Ground-state bootstrap of four capacitively coupled Josephson junctions

Superconducting islands 1, 2, 3 and 4 and the ground, 0, are joined by the junctions 1–0 (area 0.5), 1–4, 2–3 and 3–0. A junction of the default area, 1, has capacitance C and Josephson energy 2, in units of e²/2C. A further capacitance C joins each of 1–2, 2–3 and 3–4. H = 4nᵀc⁻¹n + V, where c is the capacitance matrix in units of C, nⱼ = −i ∂/∂φⱼ counts Cooper pairs, with no cut-off, and
  V = −cos φ₁ − 2 cos φ₃ − 2 cos(φ₁ − φ₄) − 2 cos(φ₂ − φ₃).
Bound the ground energy E₀ on both sides.

Bounds, including derived ones, are rounded outwards (lower ones down, upper ones up). Gaps and growth factors come from the printed numbers.

Here c = [2.5, −1, 0, −1; −1, 3, −2, 0; 0, −2, 4, −1; −1, 0, −1, 2], so the charging energy is (104n₁² + 144n₁n₂ + 112n₁n₃ + 160n₁n₄ + 108n₂² + 144n₂n₃ + 144n₂n₄ + 80n₃² + 136n₃n₄ + 128n₄²)/27. The ground state is invariant under (φ₁, φ₂, φ₃, φ₄) → (−φ₁, −φ₂, −φ₃, −φ₄). For an angle θ, write i[H, θ] = 2κm with [θ, m] = i, and V′ = i[m, V]. The stationarity of m sin tθ is the recursion 2κt⟨m cos tθ m⟩ = ⟨V′ sin tθ⟩ − ½κt³⟨cos tθ⟩. For instance, at t = 1:
  θ = φ₁: κ = 104/27, m = (13n₁ + 9n₂ + 7n₃ + 10n₄)/13, V′ = (13 sin φ₁ + 14 sin φ₃ + 6 sin(φ₁ − φ₄) + 4 sin(φ₂ − φ₃))/13
    ⟨m cos θ m⟩ = (351 − 1352⟨cos φ₁⟩ + 162⟨cos φ₄⟩ − 351⟨cos 2φ₁⟩ − 378⟨cos(φ₁ + φ₃)⟩ + 378⟨cos(φ₁ − φ₃)⟩ − 162⟨cos(2φ₁ − φ₄)⟩ − 108⟨cos(φ₁ + φ₂ − φ₃)⟩ + 108⟨cos(φ₁ − φ₂ + φ₃)⟩)/5408
  θ = φ₁ − φ₄: κ = 8/3, m = (2n₁ − n₃ − 4n₄)/6, V′ = (sin φ₁ − sin φ₃ + 6 sin(φ₁ − φ₄) + sin(φ₂ − φ₃))/3
    ⟨m cos θ m⟩ = (6 + ⟨cos φ₄⟩ − 8⟨cos(φ₁ − φ₄)⟩ − ⟨cos(2φ₁ − φ₄)⟩ + ⟨cos(φ₁ + φ₃ − φ₄)⟩ − ⟨cos(φ₁ − φ₃ − φ₄)⟩ − 6⟨cos(2φ₁ − 2φ₄)⟩ − ⟨cos(φ₁ + φ₂ − φ₃ − φ₄)⟩ + ⟨cos(φ₁ − φ₂ + φ₃ − φ₄)⟩)/32

For a real periodic F, H is the local energy ε = (H exp F)/exp F plus a positive form in the operators ∂ⱼ − ∂ⱼF. Take
  F = 0.2 cos φ₁ + 0.4 cos φ₃ + 0.4 cos(φ₁ − φ₄) + 0.6 cos(φ₂ − φ₃)
  ∂₁F = −0.2 sin φ₁ − 0.4 sin(φ₁ − φ₄)
  ∂₂F = −0.6 sin(φ₂ − φ₃)
  ∂₃F = −0.4 sin φ₃ + 0.6 sin(φ₂ − φ₃)
  ∂₄F = 0.4 sin(φ₁ − φ₄)
  ε = (−554 − 155 cos φ₁ − 48 cos φ₂ − 550 cos φ₃ − 48 cos φ₄ + 52 cos 2φ₁ + 112 cos(φ₁ + φ₃) − 630 cos(φ₁ − φ₄) − 112 cos(φ₁ − φ₃) − 690 cos(φ₂ − φ₃) + 160 cos 2φ₃ + 48 cos(2φ₁ − φ₄) + 48 cos(φ₁ + φ₂ − φ₃) − 48 cos(φ₁ + φ₃ − φ₄) + 48 cos(φ₁ − φ₃ − φ₄) − 48 cos(φ₁ − φ₂ + φ₃) + 48 cos(φ₂ − 2φ₃) + 144 cos(2φ₁ − 2φ₄) + 72 cos(φ₁ + φ₂ − φ₃ − φ₄) − 72 cos(φ₁ − φ₂ + φ₃ − φ₄) + 198 cos(2φ₂ − 2φ₃))/675
A sum of squares proves ε ≥ −3.3, so E₀ ≥ −3.3.

At level L, an operator O combines products of up to L of V's exponentials, and of up to L − 1 with one nⱼ. Every state has ⟨O†O⟩ ≥ 0, and the ground state is stationary and has ⟨O†[H, O]⟩ ≥ 0 too. The least and greatest ⟨H⟩ that they allow bound E₀, by exactly checked semidefinite duals. The gap is from the lower bound to the best trial energy, relative to the energy gained from V, −E₀ ≈ 2.22.

L | operators | lower, from ⟨O†O⟩ alone | lower | upper | gap | seconds
1 | 13 | −2.95 | −2.65 | none | 0.19 | 0.1
2 | 77 | −2.301 | −2.240 | 1.47 | 0.0081 | 25

Trial states give E₀ ≤ −0.87 (a product state) and E₀ ≤ −2.222 (all |nⱼ| ≤ 6). With constraints left out at level 2:

restriction | lower | distance from the best trial energy grows by
no product of two exponentials | −2.33 | ×6.0
no new operator uses φ₁ | −2.303 | ×4.5
no new operator uses φ₁ − φ₄ | −2.36 | ×7.7

The constraints bound other means too. The last two columns are uncertified.

mean of | certified at level 2, with ⟨H⟩ ≤ the trial energy | an optimum of ⟨O†O⟩ ≥ 0 at level 1 | product state
cos φ₁ | [0.263, 0.364] | 0.45 | 0.30
cos(φ₁ − φ₄) | [0.507, 0.594] | 0.61 | 0.037
cos(φ₂ − φ₃) | [0.632, 0.695] | 0.69 | 0.15
cos φ₃ | [0.487, 0.574] | 0.60 | 0.57

O = 0.1 sin φ₁ − 0.1 sin φ₃ + 0.2 sin(φ₁ − φ₄) − sin(φ₂ − φ₃) has zero mean, ⟨O[H, O]⟩ ≤ 0.998 and ⟨O²⟩ ≥ 0.385, so E₁ − E₀ ≤ 2.593 (diagonalization gives 1.759). Second-order perturbation theory gives −2.782, which is provably too low. The harmonic approximation min V + ½Σω, with min V ≈ −7 and ω ≈ 1.41, 2.45, 3.57, 4, gives −1.285, which is provably too high.